(s + p)⊗t₁ᵤ pseudo-Jahn–Teller model: bounds on ⟨σz⟩

A level |s⟩ (σz = −1) and three degenerate levels |i⟩ (σz = +1) are mixed by three degenerate vibrations aᵢ. Their number of quanta, N = Σaᵢ†aᵢ, has no cut-off, and in units of one quantum
H = N + 1.5σz + 0.4Σᵢ(|s⟩⟨i| + |i⟩⟨s|)(aᵢ + aᵢ†).
Enclose ⟨σz⟩ in the lowest of the states that H connects to |s⟩ with no quanta.

Bounds, which may include a small safety margin, are rounded outwards (lower ones down, upper ones up), and pivots are rounded down. Widths come from the printed numbers.

Rotations and reflections leave one state for each N: (Σaᵢ†²)ʲ on the starting state for N = 2j, and Σaᵢ†|i⟩⟨s| on that for N = 2j+1. Raising an |s⟩ state gives Σaᵢaᵢ† = N + 3 as the squared norm, and lowering it gives N. In this chain d(n) = ⟨n|H|n⟩ and β(n) = ⟨n−1|H|n⟩², counting sites from 0.
d(2j) = 2j − 1.5, β(2j) = 0.16(2j).
d(2j+1) = (2j+1) + 1.5 = 2j + 2.5, β(2j+1) = 0.16(2j+3).
Thus d = −1.5, 2.5, 0.5, 4.5, 2.5, 6.5, 4.5, 8.5, … and β = 0, 0.48, 0.32, 0.8, 0.64, 1.12, 0.96, 1.44, ….

The lowest state is a trial state for H + εσz, whose lowest level therefore obeys E(ε) ≤ E(0) + ε⟨σz⟩. So E(0) is needed from above, and E(±ε) from below. The state ψ = (100, −17, 5, −1) has Σψ² = 10315 and Σdψ² = −15000 + 722.5 + 12.5 + 4.5 = −14260.5, and the links subtract 2(1700√0.48 + 85√0.32 + 5√0.8) ≥ 2460.6, so ⟨H⟩ ≤ (−14260.5 − 2460.6)/10315 ≤ −1.621. Its own value of σz, (−10000 + 289 − 25 + 1)/10315 ≈ −0.944, is no bound.

For ε = 0.05, d(2j) = 2j − 1.55 and d(2j+1) = 2j + 2.55. For any weight q > 0, a link can lower the energy by at most qψ(n)² + (β/q)ψ(n−1)², by a completed square. So H ≥ diag R, with R(n) = d(n) − q(n) − β(n+1)/q(n+1) and q(0) = 0. The weights q(2j) = 0.8(2j) and q(2j+1) = 0.8(2j+3) give
R(2j) = 2j − 1.55 − 0.8(2j) − 0.2 = 0.4j − 1.75,
R(2j+1) = 2j + 2.55 − 0.8(2j+3) − 0.2 = 0.4j − 0.05.
Beyond site 3, R(n) ≥ R(4) = −0.95 ≥ x = −1.6685, so there the pivots of H − x, eliminated inwards by p(n) = d(n) − x − β(n+1)/p(n+1), are at least q(n). From q(4) = 3.2, rounding down:
p(3): 6.2185 − 0.64/3.2 → 6.0185
p(2): 2.1185 − 0.8/6.0185 → 1.9855
p(1): 4.2185 − 0.32/1.9855 → 4.0573
p(0): 0.1185 − 0.48/4.0573 → 0.0001
All are positive, so E(0.05) ≥ −1.6685.

For ε = −0.05, d(2j) = 2j − 1.45 and d(2j+1) = 2j + 2.45. The same q gives R(2j) = 0.4j − 1.65 and R(2j+1) = 0.4j − 0.15. Beyond site 3, R(n) ≥ R(4) = −0.85 ≥ x = −1.5744, and from q(4) = 3.2:
p(3): 6.0244 − 0.64/3.2 → 5.8244
p(2): 2.1244 − 0.8/5.8244 → 1.987
p(1): 4.0244 − 0.32/1.987 → 3.8633
p(0): 0.1244 − 0.48/3.8633 → 0.0001
So E(−0.05) ≥ −1.5744.

Hence ⟨σz⟩ ≥ (−1.6685 + 1.621)/0.05 = −0.95 and ⟨σz⟩ ≤ (−1.621 + 1.5744)/0.05 = −0.932. With more digits in the energies:
last site kept | ε | lower | upper | width/range of σz
1 | ±0.1 | −1.01 | −0.87 | 0.070
1 | ±0.01 | −1.52 | −0.36 | 0.58
1 | ±0.001 | −6.8 | 4.9 | 5.9
3 | ±0.1 | −0.9435 | −0.9375 | 0.0030
3 | ±0.01 | −0.9420 | −0.9392 | 0.0014
3 | ±0.001 | −0.952 | −0.930 | 0.011
6 | ±0.1 | −0.9434 | −0.9376 | 0.0029
6 | ±0.01 | −0.94093 | −0.94035 | 2.9e-4
6 | ±0.001 | −0.940671 | −0.940613 | 2.9e-5

The curvature −E″(0) ≈ 0.056 adds about 0.056|ε| to the width at small ε, while errors in the energies are divided by |ε|. From the row with last site 6 and ε = ±0.001, −0.940671 ≤ ⟨σz⟩ ≤ −0.940613.